Symmetry sectors of the spin-1/2 XXZ model on an octahedron

The bonds ⟨ij⟩ are 1–2, 1–3, 1–4, 1–5, 2–3, 2–4, 2–6, 3–5, 3–6, 4–5, 4–6, 5–6. H = Σ J [SᵢˣSⱼˣ + SᵢʸSⱼʸ + Δ SᵢᶻSⱼᶻ], in the sector whose total Sᶻ is N below its maximum. Enclose the lowest eigenvalue E₀, and find its symmetry, for
  (a) N = 2; J = 4; Δ = −1/2
  (b) N = 2; J = 4; Δ = 0

The distance from E₀ to the levels of any other sector is rounded down.

(a) Split the 15 states by their signs under the site swap (1 2)(3 4)(5 6), the site swap (1 5)(2 6)(3 4) and the site swap (1 6)(2 5)(3 4). In a sector, the amplitudes of a few configurations fix the rest, and each row below gives Hψ at one of them.

Sector (+ + +), on ↓↓↑↑↑↑, ↓↑↓↑↑↑, ↓↑↑↑↓↑, ↓↑↑↑↑↓, ↑↑↓↓↑↑: [[0, 8, 0, 4, 0], [2, 4, 2, 2, 2], [0, 8, 0, 4, 0], [4, 8, 4, 2, 0], [0, 16, 0, 0, 2]]. Its characteristic polynomial is x⁵ − 8x⁴ − 92x³ + 144x² + 1152x = x(x − 4)(x + 6)(x² − 10x − 48). The factor x² − 10x − 48 first vanishes at 5 − √73 ≈ −3.54. The lowest root is −6.

Sector (+ + −), on ↓↑↓↑↑↑: one level, −4.

Sector (+ − +), on ↓↑↓↑↑↑: one level, 0.

Sector (+ − −), on ↓↓↑↑↑↑, ↓↑↓↑↑↑: [[0, 8], [2, 0]]. Its polynomial is x² − 16 = (x − 4)(x + 4). The lowest root is −4.

Sector (− + +), on ↓↑↓↑↑↑: one level, 0.

Sector (− + −), on ↓↑↓↑↑↑, ↓↑↑↑↓↑: [[0, 2], [8, 0]]. Its polynomial is that of (+ − −).

Sector (− − +), on ↓↑↓↑↑↑, ↓↑↑↑↑↓: [[−4, 2], [8, 2]]. Its polynomial is x² + 2x − 24 = (x − 4)(x + 6). The lowest root is −6.

Sector (− − −), on ↓↑↓↑↑↑: one level, 4.

So E₀ = −6, in sectors (+ + +) and (− − +). Every level of the other sectors is at least 2.00 higher.

(b) Split the 15 states by their signs under the site swap (1 2)(3 4)(5 6), the site swap (1 5)(2 6)(3 4) and the site swap (1 6)(2 5)(3 4).

Sector (+ + +), on ↓↓↑↑↑↑, ↓↑↓↑↑↑, ↓↑↑↑↓↑, ↓↑↑↑↑↓, ↑↑↓↓↑↑: [[0, 8, 0, 4, 0], [2, 4, 2, 2, 2], [0, 8, 0, 4, 0], [4, 8, 4, 0, 0], [0, 16, 0, 0, 0]]. Its polynomial is x⁵ − 4x⁴ − 112x³ − 128x² + 1024x = x(x² − 8x − 64)(x² + 4x − 16). The factor x² + 4x − 16 first vanishes at −2 − 2√5 ≈ −6.47 and x² − 8x − 64 first vanishes at 4 − 4√5 ≈ −4.94. The lowest root is −2 − 2√5 ≈ −6.4721.

Sector (+ + −), on ↓↑↓↑↑↑: one level, −4.

Sector (+ − +), on ↓↑↓↑↑↑: one level, 0.

Sector (+ − −), on ↓↓↑↑↑↑, ↓↑↓↑↑↑: [[0, 8], [2, 0]]. Its polynomial is x² − 16 = (x − 4)(x + 4). The lowest root is −4.

Sector (− + +), on ↓↑↓↑↑↑: one level, 0.

Sector (− + −), on ↓↑↓↑↑↑, ↓↑↑↑↓↑: [[0, 2], [8, 0]]. Its polynomial is that of (+ − −).

Sector (− − +), on ↓↑↓↑↑↑, ↓↑↑↑↑↓: [[−4, 2], [8, 0]]. Its polynomial is x² + 4x − 16. The lowest root is −2 − 2√5 ≈ −6.4721.

Sector (− − −), on ↓↑↓↑↑↑: one level, 4.

So E₀ = −2 − 2√5 ≈ −6.4721, in sectors (+ + +) and (− − +). Every level of the other sectors is at least 2.47 higher.